Certifying the spin gap of a nine-site piece of the triangular lattice in the Hubbard model

The sites, with one orbital each, lie on a triangular grid:

 1   2   3
   4   5   6
 7   8   9

The 16 nearest-neighbour bonds are 1–2–3, 4–5–6, 7–8–9, 1–4, 2–4, 2–5, 3–5, 3–6, 4–7, 4–8, 5–8, 5–9 and 6–9. The Hamiltonian is H = −t Σ hᵢⱼ + U Σ nᵢ↑nᵢ↓, where hᵢⱼ = Σσ (c†ᵢσ cⱼσ + h.c.) hops along a bond. Here t = 1 and U = 8, so energies are in units of t.

For six electrons in this finite lattice model, E(S) is the lowest energy with total spin S. Which spin lies lowest, and by how much?

Bounds are rounded outwards (lower ones down, upper ones up). Gaps and percentages come from the rounded numbers.

The one-electron levels are −3.924, −1.737, −1.414, 0, 0.510, 1.151, 1.414 and 2 (twice), so six free electrons close a shell below a gap of 1.414. Site by site, the frontier orbitals are (0.35, 0.50, 0.35, 0, 0, 0, −0.35, −0.50, −0.35) at −1.414 and (0.50, 0, −0.50, 0, 0, 0, −0.50, 0, 0.50) at 0.

S | multiplets | free electrons | E(S) ≤ (numerical eigenvector)
0 | 2,520 | −14.15 | −9.914
1 | 3,402 | −12.74 | −9.311
2 | 1,050 | −10.49 | −8.298
3 | 84 | −5.41 | −5.414

The trial states suggest Δ = E(1) − E(0) ≈ 0.603, but a positive lower bound on Δ needs a lower bound on E(1) above −9.914. We minimize ⟨H⟩ over moments for which ⟨A†B⟩ is a positive semidefinite matrix, and verify the dual solution in interval arithmetic. The sector enters as ⟨A†Z⟩ = 0 for Z = Σnᵢ − 6 and the total Sᶻ − S and S⁺, which annihilate a multiplet's top state. Moments are averaged over the symmetry (1↔7, 2↔8, 3↔9). Rung 0 draws A and B from 1, cᵢσ, nᵢ, nᵢ↑nᵢ↓, cᵢ↑cᵢ↓ and the spins Sᵢ, and each later rung adds a family, all together with adjoints, spin-rotated images and i ↔ j.

rung | added | moments | seconds | E(0) ≥ | E(1) ≥ | Δ ≥ | Δ ≤
0 | – | 156 and 282 | 0.1 | −14.151 | −12.737 | −2.823 | 4.840
1 | nᵢ↓cᵢ↑ on the 9 sites | 216 and 402 | 0.2 | −10.940 | −10.517 | −0.603 | 1.629
2 | Sᶻᵢcⱼ↑ + S⁻ᵢcⱼ↓ on the 16 bonds | 647 and 1335 | 1.9 | −10.312 | −9.825 | 0.089 | 1.001
3 | Sᶻᵢcₖ↑ + S⁻ᵢcₖ↓ on the 16 pairs i, k two bonds apart | 1404 and 3077 | 15 | −10.151 | −9.701 | 0.213 | 0.840
4 | c†ᵢσ cⱼσ′ and cᵢσ cⱼσ′ on the 16 bonds | 1756 and 4037 | 28 | −10.145 | −9.663 | 0.251 | 0.834

Rung 2 is the first to prove Δ > 0, and the last bracket is 97% as wide as the expected gap. For the other spins, rung 1 without the condition on S⁺ gives E(S) ≥ −8.999 for all S ≥ 2. So the ground state is a singlet, and these bounds put every other spin at least 0.251 higher. The differences of each rung's two lower bounds, 0.423, 0.487, 0.450 and 0.482 from rung 1 on, are only estimates. At rung 2, a rotation-invariant mixture with only ⟨S²⟩ ≥ 2 has 647 moments and gives E(1) ≥ −10.319, a loss of 0.494. Keeping Sᶻ = 1 but dropping the condition on S⁺ gives −9.828, a loss of 0.003.

Some uncertified moments at rung 4, beside the symmetry-averaged trial states', are:

moment | S = 0, optimum | S = 0, trial | S = 1, optimum | S = 1, trial
⟨Sᶻ₁⟩ | 0.000 | 0.000 | 0.209 | 0.222
⟨Sᶻ₂⟩ | 0.000 | 0.000 | 0.096 | 0.133
⟨Sᶻ₃⟩ | 0.000 | 0.000 | 0.179 | 0.205
⟨Sᶻ₄⟩ | 0.000 | 0.000 | 0.0002 | −0.040
⟨Sᶻ₅⟩ | 0.000 | 0.000 | −0.014 | −0.024
⟨Sᶻ₆⟩ | 0.000 | 0.000 | 0.047 | −0.056
⟨h₁₂⟩ | 0.936 | 0.950 | 0.751 | 0.726
⟨h₁₄⟩ | 0.794 | 0.791 | 0.720 | 0.711
⟨h₂₃⟩ | 0.741 | 0.717 | 0.665 | 0.573
⟨h₂₄⟩ | 0.707 | 0.720 | 0.706 | 0.749
⟨h₂₅⟩ | 0.548 | 0.529 | 0.589 | 0.560
⟨h₃₅⟩ | 0.741 | 0.748 | 0.690 | 0.710
⟨h₃₆⟩ | 0.800 | 0.802 | 0.739 | 0.755
⟨h₄₅⟩ | 0.453 | 0.432 | 0.490 | 0.437
electrons per orbital at −1.737 | 1.686 | 1.712 | 1.543 | 1.662
electrons per orbital at −1.414 | 1.631 | 1.660 | 1.243 | 1.035
electrons per orbital at 0.000 | 0.348 | 0.222 | 0.850 | 0.929
electrons per orbital at 0.510 | 0.156 | 0.160 | 0.234 | 0.183

For other values of U the first rungs give these lower bounds on Δ.

U | E(0) ≤ | E(1) ≤ | difference | rung 1 | rung 2
−8 | −28.546 | −23.890 | 4.656 | 2.989 | 3.246
−2 | −16.557 | −14.747 | 1.810 | 1.318 | 1.420
1 | −13.217 | −11.970 | 1.247 | 1.106 | 1.186
2 | −12.441 | −11.342 | 1.099 | 0.723 | 0.943
4 | −11.271 | −10.405 | 0.866 | 0.101 | 0.548
16 | −8.783 | −8.377 | 0.406 | −1.155 | −0.270